The vorticity at which a superconducting disc nucleates in a uniform field

The linearized Ginzburg–Landau operator H = (−i∇ − A)² − 16r² acts on the continuum disc r < 1, with ∂ψ/∂r = −½ψ at r = 1. The field is B = 8, plus a line of 0.25 flux quanta at the centre, where ψ vanishes, so A_φ = 0.25/r + 4r. Which angular factor e^(imφ) has the lowest level E, and what is E?

Bounds, including those on the potential, are rounded outwards (lower ones down, upper ones up). Gaps come from the printed numbers.

The enclosed flux is Φ = 0.25 + 4r² quanta, and sector m has the potential (m − Φ)²/r² − 16r². Since 0.25 ≤ Φ ≤ 4.25, any m < 0 or m > 5 has a higher potential everywhere than the nearer of those two, and can't be lowest. Put x = r² and write the radial function as r^|m − 0.25| f(x). For f > 0 obeying the boundary conditions, a sector's lowest level lies within the range of Hf/f (Barta). When its numerator and denominator are expanded in x^j(1 − x)^(n − j), with n the larger degree, Hf/f is a weighted mean of the ratios of their coefficients. Numerical solutions suggest separating the sectors at −4.81.

The potential alone exceeds 2 for m = 0.

m = 2: Hf = −4x f″ − 11f′ − 14f, with f′(1) = −(9/8)f(1).
  f = 271 − 226x + 69x² − 11x³ + x⁴, f′ = −226 + 138x − 33x² + 4x³,
  Hf/f = (−1308 + 1094x − 339x² + 62x³ − 14x⁴)/(271 − 226x + 69x² − 11x³ + x⁴).
The ratios are −1308/271 ≈ −4.827, −4138/858 ≈ −4.823, −4905/1017 ≈ −4.823, −2566/533 ≈ −4.814, −505/104 ≈ −4.856, all below −4.81.

m = 1: Hf = −4x f″ − 7f′ − 6f, with f′(1) = −(5/8)f(1).
  f = 13 − 5x, f′ = −5,
  Hf/f = (−43 + 30x)/(13 − 5x).
The ratios are −43/13 ≈ −3.31, −13/8 ≈ −1.63, all above −4.81.

m = 3: Hf = −4x f″ − 15f′ − 22f, with f′(1) = −(13/8)f(1).
  f = 704 − 807x + 364x² − 89x³ + 13x⁴ − x⁵, f′ = −807 + 728x − 267x² + 52x³ − 5x⁴,
  Hf/f = (−3383 + 3922x − 1867x² + 554x³ − 131x⁴ + 22x⁵)/(704 − 807x + 364x² − 89x³ + 13x⁴ − x⁵).
The ratios are −3383/704 ≈ −4.805, −12993/2713 ≈ −4.789, −20009/4176 ≈ −4.791, −15345/3201 ≈ −4.794, −5851/1219 ≈ −4.800, −883/184 ≈ −4.799, all above −4.81.

m = 4: Hf = −4x f″ − 19f′ − 30f, with f′(1) = −(17/8)f(1).
  f = 42 − 56x + 27x² − 5x³, f′ = −56 + 54x − 15x²,
  Hf/f = (−196 + 438x − 405x² + 150x³)/(42 − 56x + 27x² − 5x³).
The ratios are −196/42 ≈ −4.67, −150/70 ≈ −2.14, −117/41 ≈ −2.85, −13/8 ≈ −1.63, all above −4.81.

m = 5: Hf = −4x f″ − 23f′ − 38f, with f′(1) = −(21/8)f(1).
  f = 56 − 83x + 43x² − 8x³, f′ = −83 + 86x − 24x²,
  Hf/f = (−219 + 832x − 890x² + 304x³)/(56 − 83x + 43x² − 8x³).
The ratios are −219/56 ≈ −3.91, 175/85 ≈ 2.06, 117/45 ≈ 2.60, 27/8 ≈ 3.38, all above −4.81.

So the ground state has m = 2. Polynomials fitted to flatten Hf/f about the numerical energies, checked exactly, for it and for m = 3, which lies about 0.0332 higher:
degree | E ≥ | E ≤ | m = 3 level ≥ | ≤ | E's gap/splitting | seconds
3 | −4.845 | −4.814 | −4.90 | −4.70 | 0.93 | 0.01
4 | −4.82959 | −4.82880 | −4.8000 | −4.7921 | 0.024 | 0.02
6 | −4.82919391 | −4.82919373 | −4.7960307 | −4.7960259 | 5.4e-6 | 0.02

The candidate sectors' lowest levels are about 3.594 (m = 0), −2.499 (m = 1), −4.8292 (m = 2), −4.7960 (m = 3), −2.472 (m = 4) and 2.099 (m = 5).

The lowest sector as B is scaled, with the flux line fixed:
factor | m | lower | upper
0.3 | 1 | −7.0332 | −7.0331
0.55 | 1 | −6.4073 | −6.4072
0.85 | 2 | −5.6013 | −5.6012
1 | 2 | −4.8292 | −4.8291
1.1 | 3 | −4.6921 | −4.6920